Ground-state phase diagram of the lattice gas on the square bilayer

The infinite square bilayer consists of the integer points (x, y, z) with z = 0 or 1, with metric R² = x² + y² + z². Each site has an occupation n = 0 or 1, and H = Σ V nᵢnⱼ + Σ W nᵢnⱼnₖ − Σ μ nᵢ, counting each pair once, with couplings labelled by symmetry class. W acts on every image of the right triangle (0,0,0), (1,0,0), (0,1,0) (4 per site).

class | R² | example | pairs per site
1 | 1 | (0,0,0) to (1,0,0), Δz = 0 | 2
1′ | 1 | (0,0,0) to (0,0,1), Δz = ±1 | 1/2

Bound the ground-state energy per site, E₀, for all real V₁, V₁′, W and μ.

With spatial averages θ = ⟨n⟩, P = ⟨nᵢnⱼ⟩ and T = ⟨nᵢnⱼnₖ⟩, the energy per site is E = −μθ + 2V₁P₁ + (1/2)V₁′P₁′ + 4WT. An inequality that holds in every state of a small cluster can be averaged over all the cluster's symmetry images. That makes it a linear constraint on these moments in any configuration, periodic or not. Below, a, b, c, … are the values on a cluster's sites, in order, and brackets give the classes of their pairs.

On the pair a (0,0,0), b (0,0,1) [in class 1′], L₁ = ⟨b(1−a)⟩ = θ − P₁′ ≥ 0.
On the sites of L₁, L₂ = ⟨(1−a)(1−b)⟩ = 1 − 2θ + P₁′ ≥ 0.
On (0,0,0), (1,0,0) [in class 1], L₃ = ⟨(1−a)(1−b)⟩ = 1 − 2θ + P₁ ≥ 0.
On the right triangle a (0,0,0), b (1,0,0), c (0,1,0) [ab, ac in class 1; abc in T], ⟨ab(1−c) + ac(1−b)⟩ = 2P₁ − 2T, so L₄ = P₁ − T ≥ 0.
On the sites of L₄, L₅ = ⟨a(1−b)(1−c)⟩ = θ − 2P₁ + T ≥ 0.
On the square a (0,0,0), b (1,0,0), c (0,1,0), d (1,1,0), add these lines, whose means follow the arrows:
  −(a + b + c + d) → −4θ
  abc + abd + acd + bcd → 4T
Over 2⁴ states the least sum is −2, so L₆ = 1 − 2θ + 2T ≥ 0.

These, with the obvious P₁′ ≥ 0 and T ≥ 0, enclose a polytope with 9 vertices. As E is linear, its least value at a vertex bounds E₀ from below.

vertex | k with Lₖ = 0 | θ | P₁ | P₁′ | T | E
I | 1, 2, 3, 4, 5 | 1 | 1 | 1 | 1 | (4V₁ + V₁′ + 8W − 2μ)/2
II | 2, 4, 5 | 1/2 | 1/2 | 0 | 1/2 | (2V₁ + 4W − μ)/2
III | 1, 4, 5 | 0 | 0 | 0 | 0 | 0
IV | 1, 5, 6 | 1/2 | 1/4 | 1/2 | 0 | (2V₁ + V₁′ − 2μ)/4
V | 2, 5, 6 | 1/2 | 1/4 | 0 | 0 | (V₁ − μ)/2
VI | 1, 3, 4, 6 | 1/2 | 0 | 1/2 | 0 | (V₁′ − 2μ)/4
VII | 2, 3, 4, 6 | 1/2 | 0 | 0 | 0 | −μ/2
VIII | 1, 3, 5, 6 | 3/4 | 1/2 | 3/4 | 1/4 | (8V₁ + 3V₁′ + 8W − 6μ)/8
IX | 2, 3, 5, 6 | 3/4 | 1/2 | 1/2 | 1/4 | (4V₁ + V₁′ + 4W − 3μ)/4

Periodic structures realize these:
I: the full lattice.
II: particles only where z ≡ 1 mod 2 (2-site cell).
III: the empty lattice.
IV: particles only where y ≡ 0 mod 2 (4-site cell).
V: particles only where y + z ≡ 0 mod 2 (4-site cell).
VI: particles only where x + y ≡ 0 mod 2 (4-site cell).
VII: particles only where x + y + z ≡ 0 mod 2 (4-site cell).
VIII: vacancies only at (0,0,0), (0,0,1), with periods (2,0,0), (0,2,0) (8-site cell).
IX: vacancies only at (0,0,0), (0,1,1), with periods (2,0,0), (0,2,0) (8-site cell).

As all 9 are realized, the bound is always exact. A realized vertex is a ground state wherever no adjacent vertex (in brackets) is lower, for example:
VII: 4V₁ + V₁′ + 8W ≥ μ (I), V₁ + 2W ≥ 0 (II), μ ≥ 0 (III), V₁ ≥ 0 (V), V₁′ ≥ 0 (VI), 4V₁ + V₁′ + 4W ≥ μ (IX).
VIII: 8V₁ + V₁′ + 24W ≥ 2μ (I), 2μ ≥ 4V₁ + V₁′ + 8W (IV), 2μ ≥ 8V₁ + V₁′ + 8W (VI), V₁′ ≤ 0 (IX).
IX: 4V₁ + V₁′ + 12W ≥ μ (I), μ ≥ 2V₁ + V₁′ + 4W (V), μ ≥ 4V₁ + V₁′ + 4W (VII), V₁′ ≥ 0 (VIII).

The last table starts from the box in which each moment has its own range, and admits the Lₖ by cluster size. It counts the region's vertices and those that a structure realizes. The searches whose results were kept took 0.02 s, with candidate clusters and inequalities already listed.

inequalities | vertices | realized | relative volume
none | 16 | 2 | 106
up to 2 sites | 12 | 4 | 22.1
up to 3 sites | 8 | 6 | 1.07
up to 4 sites | 9 | 9 | 1.00